A Coulomb centre in an anisotropic trap

(a) A particle in three dimensions has H = p₁² + p₂² + (4/9)p₃² − 2/r + x² + z², with ħ = 1 and momenta p₁, p₂, p₃ along x, y, z. Enclose its lowest energy E₀.
(b) As in (a), with H = p₁² + p₂² + 4p₃² − 2/r + x² + z².

Bounds are rounded outwards (lower ones down, upper ones up). Gaps and percentages come from the rounded numbers as printed.

(a) Split the coefficient of pᵢ² as sᵢ² + tᵢ². Expanding Σ‖(sᵢ∂ᵢ + κxᵢ/r)ψ‖² ≥ 0 gives Σsᵢ²pᵢ² ≥ (κ/r)Σsᵢ(1 − xᵢ²/r²) − κ², and the last sum is at least that of the two smallest sᵢ, so κ can be set to cancel the Coulomb term. The rest of each kinetic term goes to the trap, as t²p² + w²x² ≥ tw.

All of the kinetic energy: s = (1, 1, 2/3) needs κ = 2/(2/3 + 1) = 6/5, so E₀ ≥ −36/25 = −1.44.

One share for all axes: s = (12/13, 12/13, 8/13) leaves t = (5/13, 5/13, 10/39), and needs κ = 2/(8/13 + 12/13) = 13/10, so E₀ ≥ −169/100 + 5/13 + 10/39 = −4091/3900 > −1.05.

A radial state sees the averages over the axes, (22/27)(−∇² + V) with V = 9r²/11 − 27/(11r); call the bracket's lowest level ε. Take ψ = (1 + 2r)φ with φ = e^(−5r/2), so that ψ′/φ = −5r − 1/2. Averaging over the normalized φ², ⟨rⁿ⁺¹⟩/⟨rⁿ⟩ = (n + 3)/5, so ⟨1/r⟩ = 5/2, ⟨r⟩ = 3/5, ⟨r²⟩ = 12/25, ⟨r³⟩ = 12/25 and ⟨r⁴⟩ = 72/125. Then
  norm = ⟨4r² + 4r + 1⟩ = 48/25 + 12/5 + 1 = 133/25
  kinetic = ⟨25r² + 5r + 1/4⟩ = 12 + 3 + 1/4 = 61/4
  potential = ⟨36r⁴/11 + 36r³/11 + 9r²/11 − 108r/11 − 108/11 − 27/(11r)⟩ = 2592/1375 + 432/275 + 108/275 − 324/55 − 108/11 − 135/22 = −49491/2750
and ε ≤ (61/4 − 49491/2750)/(133/25) < −0.51. Hence, from the unrounded value, E₀ ≤ (22/27)ε ≤ −15107/35910 < −0.42.

So −1.05 ≤ E₀ ≤ −0.42, a gap of 30% of the kinetic energy (2.13). Numerically (uncertified) E₀ ≈ −0.618. On the same scale the lower bounds −1.44 and −1.05 miss it by 39% and 20%, and the upper by 9.3%.

(b) All of the kinetic energy: s = (1, 1, 2) needs κ = 2/(1 + 1) = 1, so E₀ ≥ −1.

One share for all axes: s = (4/5, 4/5, 8/5) leaves t = (3/5, 3/5, 6/5), and needs κ = 2/(4/5 + 4/5) = 5/4, so E₀ ≥ −25/16 + 3/5 + 6/5 = 19/80 > 0.23.

A share for each axis: s = (4/5, 1, 6/5) leaves t = (3/5, 0, 8/5), and needs κ = 2/(4/5 + 1) = 10/9, so E₀ ≥ −100/81 + 3/5 + 8/5 = 391/405 > 0.96.

A radial state sees the averages over the axes, 2(−∇² + V) with V = r²/3 − 1/r; call the bracket's lowest level ε. The state ψ = e^(−a²r²/2) has ⟨rⁿ⁺²⟩/⟨rⁿ⟩ = (n + 3)/(2a²) and ⟨r⟩ = 2/(√π·a), and kinetic energy 3a²/2. So ⟨−∇² + V⟩ = 3a²/2 + 1/(2a²) − 2a/√π, which has a minimum near a = 0.875, and a = 5/6 gives ε ≤ 25/24 + 18/25 − 5/(3√π) < 0.83. Hence, from the unrounded value, E₀ ≤ 2ε ≤ 1057/300 − 10/(3√π) < 1.65.

So 0.96 ≤ E₀ ≤ 1.65, a gap of 30% of the kinetic energy (2.29). Numerically (uncertified) E₀ ≈ 1.320. On the same scale the lower bounds −1.00, 0.23 and 0.96 miss it by 101%, 48% and 16%, and the upper by 14%.